Rydberg blockade on a 17-site patch of the maple-leaf lattice, at detuning Δ = 3

17 atoms sit on a triangular grid of spacing 1 (dots are empty):
 1   .   2   3   4
   5   6   7   8
 .   9  10   .   .
   .  11  12  13
 .   .  14  15  16
   .   .   .  17
A radius of 1.9 blockades 50 pairs. No such pair may be doubly excited. In units of half the Rabi frequency, H = −Σ σˣᵢ − Δk on the allowed configurations, where k counts excited atoms and Δ = 3. Bound the lowest energy E₀.

Bounds, including those on Hψ/ψ, ⟨k⟩ and the cliques' levels, are rounded outwards (lower ones down, upper ones up). Widths come from the printed bounds.

Keeping the blockade only inside the cliques {1,5,6}, {2,3,7,8}, {4}, {9}, {10,11,12,14}, {13,15,16,17} enlarges the space, which can only lower the energy. Each clique is then a superatom whose drive grows as √size, with lowest level −(3 + √(9 + 4×4))/2 = −4, −(3 + √(9 + 4×3))/2 > −3.792 and −(3 + √(9 + 4×1))/2 > −3.303, so E₀ ≥ −3×4 − 3.792 − 2×3.303 = −22.398.

Off-diagonal elements are ≤ 0, so E₀ ≥ min Hψ/ψ for any ψ > 0 (Barta). The N(k) configurations with k excitations leave at most F(k) atoms free to be excited. Take ψ = 1.32ᵏ. Then Hψ/ψ (last column) is lowest for an excited set that leaves the most free:
k | N | such a set | its free atoms | F | −k/1.32 − 3k − 1.32F ≥
0 | 1 | {} | {1…17} | 17 | −22.44
1 | 17 | {1} | {2,3,4,7…17} | 14 | −22.24
2 | 86 | {1,4} | {2,9…17} | 10 | −20.72
3 | 154 | {1,2,4} | {9,11…17} | 8 | −21.84
4 | 93 | {1,2,4,9} | {13…17} | 5 | −21.64
5 | 15 | {1,2,4,9,14} | {16} | 1 | −20.11
6 | 1 | {1,2,4,9,14,16} | {} | 0 | −22.55
So this ψ gives E₀ ≥ −22.55. From above, ψ = 7.6ᵏ weights the rows by N×57.76ᵏ, mostly k = 4 (2.16%), k = 5 (20.16%) and k = 6 (77.62%). The unrounded weights give ⟨k⟩ ≥ 5.753, so E₀ ≤ −(3 + 2/7.6)⟨k⟩ ≤ −18.77.

Now let ψ be any function of k. Barta gives E₀ ≥ −21.14 if every ratio r(k) = ψ(k+1)/ψ(k) has F(k)r(k) ≤ 21.14 − 3k − k/r(k−1). Rounding each down:
  r(0) = 21.14/17 → 1.2435
  r(1) = (21.14 − 3 − 1/1.2435)/14 → 1.2382
  r(2) = (21.14 − 6 − 2/1.2382)/10 → 1.3524
  r(3) = (21.14 − 9 − 3/1.3524)/8 → 1.2402
  r(4) = (21.14 − 12 − 4/1.2402)/5 → 1.1829
  r(5) = (21.14 − 15 − 5/1.1829)/1 → 1.9131
and finally 21.14 − 18 − 6/1.9131 ≈ 0.0037 ≥ 0. This is a tridiagonal eigenproblem with squared off-diagonals (k+1)F(k) = 17, 28, 30, 32, 25, 6. Rayleigh's upper bound replaces F(k) by its mean (k+1)N(k+1)/N(k), giving 17, 2²×86/17 ≈ 20.2, 3²×154/86 ≈ 16.1, 4²×93/154 ≈ 9.66, 5²×15/93 ≈ 4.03, 6²×1/15 ≈ 2.40.

Barta's and Rayleigh's bounds, each optimized separately, with parameters counted after symmetry and widths relative to the 1.83053 that driving provably gains below −18:
  ψ(k), from the two tridiagonal eigenvalues (6 parameters): [−21.1391, −18.7827], 129%
  a factor per excited atom (17 parameters): [−20.3440, −19.8293], 28%
  × a function of k (22 parameters): [−19.9589, −19.8295], 7.1%
  × a factor per free atom (37 parameters, 0.5 s): [−19.8340, −19.8305], 0.19%
  × pair factors at distance 2 in the blockade graph (88 parameters, 1 s): [−19.83129, −19.83052], 0.042%
  eigenvector (all 367 configurations): [−19.83054, −19.83053]

Eigenvectors also give E₀ ≥ −18.4708 at Δ = 2.75 and −21.2083 at 3.25. By concavity in Δ, the ground state's ⟨k⟩ lies between 4(19.83053 − 18.4708) = 5.43892 and 4(21.2083 − 19.83053) = 5.51108. So a measurement finds the one maximum independent set with probability ≥ ⟨k⟩ − 5 ≥ 0.43892 (numerically 0.58).